Order of two Bloch levels at Γ in a body-centred orthorhombic lattice with space group Ibam

A particle in the infinite continuum has H = −∇² + V, with

V = 4 C₁ + 2 C₂
C₁ = cos x cos y cos 2z
C₂ = sin 2x sin y cos z

The coordinates are the phases bᵢ·r of the conventional cell's reciprocal basis, so ∇² = ∂x² + 1.5∂y² + 0.5∂z², with energies in units of ħ²b₁²/2m. Reciprocal vectors G = (h, j, l) have integer entries with h + j + l even, and |G|² = h² + 1.5j² + 0.5l².

At Bloch vector k = (0, 0, 0), sector A is even under (x, y, z) → (−x, −y, z) and (x, −y, −z + π), and odd under (x, −y, z + π). Sector B is even under (−x, y, z + π), and odd under (x, y, −z) and (x, −y, z + π). Bound their lowest levels, E_A and E_B, and Δ = E_B − E_A.

Bounds are rounded outwards (lower ones down, upper ones up). Percentages, and bounds on Δ for this V, come from the printed numbers.

Term by term V ≥ −(4×1 + 2×1) = −6, and subdividing the cell proves V ≥ v = −4.01.

Sector A has symmetrized waves of kinetic energy 1.5, 2, 4.5, …, of which eleven are needed.

function | kinetic energy t | mean square
f₁ = cos x sin z | 1.5 | 1/4
f₂ = cos y sin z | 2 | 1/4
f₃ = sin x sin y sin 2z | 4.5 | 1/8
f₄ = cos x sin 3z | 5.5 | 1/4
f₅ = cos 2x cos y sin z | 6 | 1/8
f₆ = cos y sin 3z | 6 | 1/4
f₇ = cos x cos 2y sin z | 7.5 | 1/8
f₈ = cos 2x cos y sin 3z | 10 | 1/8
f₉ = cos x cos 2y sin 3z | 11.5 | 1/8
f₁₀ = sin 2x sin 2y sin 2z | 12 | 1/8
f₁₁ = sin 3x sin y sin 2z | 12.5 | 1/8

C₁f₁ = −(1/4) f₂ − (1/4) f₅ + (1/4) f₆ + (1/4) f₈
C₂f₁ = (1/4) f₃ + (1/4) f₁₁
Vf₁ = −f₂ + 0.5 f₃ − f₅ + f₆ + f₈ + 0.5 f₁₁
C₁f₂ = −(1/4) f₁ + (1/4) f₄ − (1/4) f₇ + (1/4) f₉
C₂f₂ = (1/4) f₁₀
Vf₂ = −f₁ + f₄ − f₇ + f₉ + 0.5 f₁₀

So f₁ has energy θ = 1.5, and squared couplings (after normalization) w₂ = 1² = 1, w₃ = 0.5²/2 = 0.125, w₅ = 1²/2 = 0.5, w₆ = 1² = 1, w₈ = 1²/2 = 0.5 and w₁₁ = 0.5²/2 = 0.125. Orthogonal to f₁ and f₂, H ≥ t + v ≥ 4.5 − 4.01 = 0.49. So E = −0.2 is a lower bound if the Schur complement of H − E on f₁ and f₂ is nonnegative. Each other function lowers that by at most the product of its couplings over t + v − E, which leaves 1/4 × [[a, b], [b, c]], with
a = 1.7 − 0.125/0.69 − 1.5/2.19 − 0.5/6.19 − 0.125/8.69 ≥ 0.738
c = 2.2 − 1/1.69 − 0.5/3.69 − 0.5/7.69 − 0.125/8.19 ≥ 1.392
b = −1
As a > 0 and ac ≥ b², E_A ≥ −0.2. From above, f₁ + u f₂ has energy (1.5 − 2 u + 2 u²)/(1 + u²), and u = 0.78 gives E_A ≤ 0.72.

Sector B starts at t = 1.5, 4.5, 5.5, …, of which 14 are needed.

function | t | mean square
g₁ = sin x sin z | 1.5 | 1/4
g₂ = cos x sin y sin 2z | 4.5 | 1/8
g₃ = sin x sin 3z | 5.5 | 1/4
g₄ = sin 2x cos y sin z | 6 | 1/8
g₅ = sin x cos 2y sin z | 7.5 | 1/8
g₆ = sin 2y sin 2z | 8 | 1/4
g₇ = sin 3x sin z | 9.5 | 1/4
g₈ = sin 2x cos y sin 3z | 10 | 1/8
g₉ = sin x cos 2y sin 3z | 11.5 | 1/8
g₁₀ = cos 3x sin y sin 2z | 12.5 | 1/8
g₁₁ = sin 3x sin 3z | 13.5 | 1/4
g₁₂ = sin 3x cos 2y sin z | 15.5 | 1/8
g₁₃ = sin 3x cos 2y sin 3z | 19.5 | 1/8
g₁₄ = cos 4x sin 2y sin 2z | 24 | 1/8

C₁g₁ = −(1/4) g₄ + (1/4) g₈
C₂g₁ = (1/4) g₂ − (1/4) g₁₀
Vg₁ = 0.5 g₂ − g₄ + g₈ − 0.5 g₁₀
C₁g₄ = −(1/8) g₁ + (1/8) g₃ − (1/8) g₅ − (1/8) g₇ + (1/8) g₉ + (1/8) g₁₁ − (1/8) g₁₂ + (1/8) g₁₃
C₂g₄ = (1/8) g₆ − (1/8) g₁₄
Vg₄ = −0.5 g₁ + 0.5 g₃ − 0.5 g₅ + 0.25 g₆ − 0.5 g₇ + 0.5 g₉ + 0.5 g₁₁ − 0.5 g₁₂ + 0.5 g₁₃ − 0.25 g₁₄

Here θ = 1.5, and w₂ = 0.5²/2 = 0.125, w₄ = 1²/2 = 0.5, w₈ = 1²/2 = 0.5 and w₁₀ = 0.5²/2 = 0.125. Keeping g₁ and g₄, with E = 0.35 below 4.5 − 4.01:
a = 1.15 − 0.125/0.14 − 0.5/5.64 − 0.125/8.14 ≥ 0.153
c = 2.825 − 0.25/1.14 − 0.125/3.14 − 0.0625/3.64 − 0.25/5.14 − 0.125/7.14 − 0.25/9.14 − 0.125/11.14 − 0.125/15.14 − 0.03125/19.64 ≥ 2.434
b = −0.5
As a > 0 and ac ≥ b², E_B ≥ 0.35. From above, g₁ + u g₄ has energy (1.5 − u + 3 u²)/(1 + 0.5 u²), and u = 0.22 gives E_B ≤ 1.40.

So far −0.37 ≤ Δ ≤ 1.6, which leaves the order open. Now let P project on a sector's n functions of least kinetic energy, listed above or not. Ritz's upper bound ignores the rest. Schur's lower bound keeps the couplings to them, but lowers V to −4.01 among them. Aronszajn's lowers W = V + 4.01 ≥ 0 to WP(PWP)⁻¹PW, and also bounds the second level, which Temple's inequality needs.

sector | n | Ritz (upper) | Schur | Aronszajn | Temple | (upper − best lower)/splitting | time
A | 1 | 1.50 | −2.31 | −2.05 | no bound | 373% | 5 ms
A | 3 | 0.70 | −0.11 | 0.03 | −4.47 | 70% | 5 ms
A | 7 | 0.40 | 0.28 | 0.29 | −0.01 | 12% | 4 ms
A | 17 | 0.3276 | 0.3224 | 0.3226 | 0.2910 | 0.53% | 6 ms
A | 39 | 0.32356 | 0.32341 | 0.32342 | 0.32184 | 0.015% | 9 ms
A | 86 | 0.32343584 | 0.32343559 | 0.32343560 | 0.32343048 | 2.5×10⁻⁵% | 20 ms
B | 1 | 1.50 | 0.32 | 0.38 | no bound | 118% | 4 ms
B | 3 | 1.46 | 0.86 | 0.95 | 0.32 | 54% | 5 ms
B | 7 | 1.35 | 1.22 | 1.22 | 1.11 | 14% | 5 ms
B | 16 | 1.2763 | 1.2746 | 1.2746 | 1.2681 | 0.18% | 6 ms
B | 36 | 1.27510 | 1.27493 | 1.27493 | 1.27382 | 0.018% | 8 ms
B | 80 | 1.27495486 | 1.27495467 | 1.27495467 | 1.27495226 | 2.0×10⁻⁵% | 15 ms

Hence 0.95151883 ≤ Δ ≤ 0.95151926, and A is lower. Among all the levels at this k (uncertified), E_A is band 3 and E_B is band 6.

First-order perturbation theory gives Δ = 0, missing the splitting. Second order gives 1.5 − 1/0.5 − 0.125/3 − 1.5/4.5 − 0.5/8.5 − 0.125/11 ≈ −0.94519 for A, which is provably too low, by about 133% of |Δ|. For B it gives 1.5 − 0.125/3 − 0.5/4.5 − 0.5/8.5 − 0.125/11 ≈ 1.27704, which is provably too high, by about 0.22% of |Δ|.

With λV in place of V, the two unrounded second-order sums predict Δ ≈ 2.222 λ².

λ | predicted | certified Δ
−1 | 2.22 | [0.951, 0.952]
0.25 | 0.139 | [0.116, 0.117]
0.5 | 0.556 | [0.358, 0.359]
1 | 2.22 | [0.951, 0.952]
2 | 8.89 | [2.23, 2.24]
4 | 35.6 | [4.34, 4.35]